A Delsarte–Yudin test of the matrices of AGL(1, 7) as a ground state of 1/(r² + 2) on S³⁵

N = 42 classical particles lie on the unit sphere in ℝ³⁶, and r is the chord between two. The energy E sums 1/(r² + 2) over all 861 pairs, and E₀ is its minimum. The candidate is the maps z ↦ az + b of GF(7), a ≠ 0, as orthogonal 6×6 matrices on the vectors of zero sum, scaled to unit Frobenius norm.

Bounds are rounded outwards (lower ones down, upper ones up). Unlike other decimals, differences from a bound (also as percentages) use its printed value.

If g⁻¹g′ fixes j points, the inner product of g and g′ is (j − 1)/6. Besides the identity, the group has 6 elements with j = 0, 35 elements with j = 1.

With t = x·y = 1 − r²/2, a pair has f(t) = 1/(4 − 2t). The zonal polynomials of S³⁵ are P₁ = t, P₂ = (36t² − 1)/35, P₃ = (38t³ − 3t)/35, … Decimals are calculated from unrounded values, and then rounded.
t | partners n | f | P₂ | P₃
−1/6 | 6 | 3/13 | 0 | 1/108
0 | 35 | 1/4 | −1/35 | 0
So E/N = ½ Σ n f = 527/104. The candidate's structure factors S_k = 1 + Σ n P_k are S₁ = 0, S₂ = 0, S₃ = 19/18, so it's a 2-design. Any configuration's S_k are sums of squares, and for h = Σ c_k P_k,
2E/N = 42c₀ − h(1) + Σ n (f − h) + Σ_(k≥1) c_k S_k.
A bound needs h ≤ f and c₁, c₂, … ≥ 0.

Interpolating f at its own −1/6, −1/6, 0, 0 gives Newton coefficients 3/13, 18/169, 9/169, 9/338, and h = 1021/4056 + (3265/25688) P₁ + (245/4056) P₂ + (315/12844) P₃. It proves E₀/N ≥ 5.05436, and misses the candidate by (c₃S₃)/2 ≈ 0.0129.

In an ideal 2-design, the 41 partners would have Σt = −1, Σt² = 1/6. Radau quadrature puts them at −1 and the root of 48t + 1, with weights 0.15, 40.85. The divided differences of f at −1, −1/48, −1/48 are
order 0: 1/6, 24/97, 24/97
order 1: 8/97, 1152/9409
order 2: 384/9409
Newton's products expand as
t + 1 = 1 + P₁
(t + 1)(t + 1/48) = 7/144 + (49/48) P₁ + (35/36) P₂
So h = 14177/56454 + (1168/9409) P₁ + (1120/28227) P₂. The slack f − h = (384/9409)(t + 1)(t + 1/48)²/(2 − t) is nonnegative on [−1, 1). Hence E₀/N ≥ (42c₀ − h(1))/2 = (42 × 14177/56454 − 23425/56454)/2, and
5.06615 ≤ E₀/N ≤ 5.06731.

These bounds differ by 0.00116, which is 1.2% of the 0.0940 saved over random positions. Of the slack, 86.6% comes from t = −1/6 and 13.4% from t = 0. The best of 100 numerical descents has the candidate's energy, to 0.01% of the gap, so its optimality is left open here.

Lower degrees give 5.0632 (degree 1, contacts at −0.024).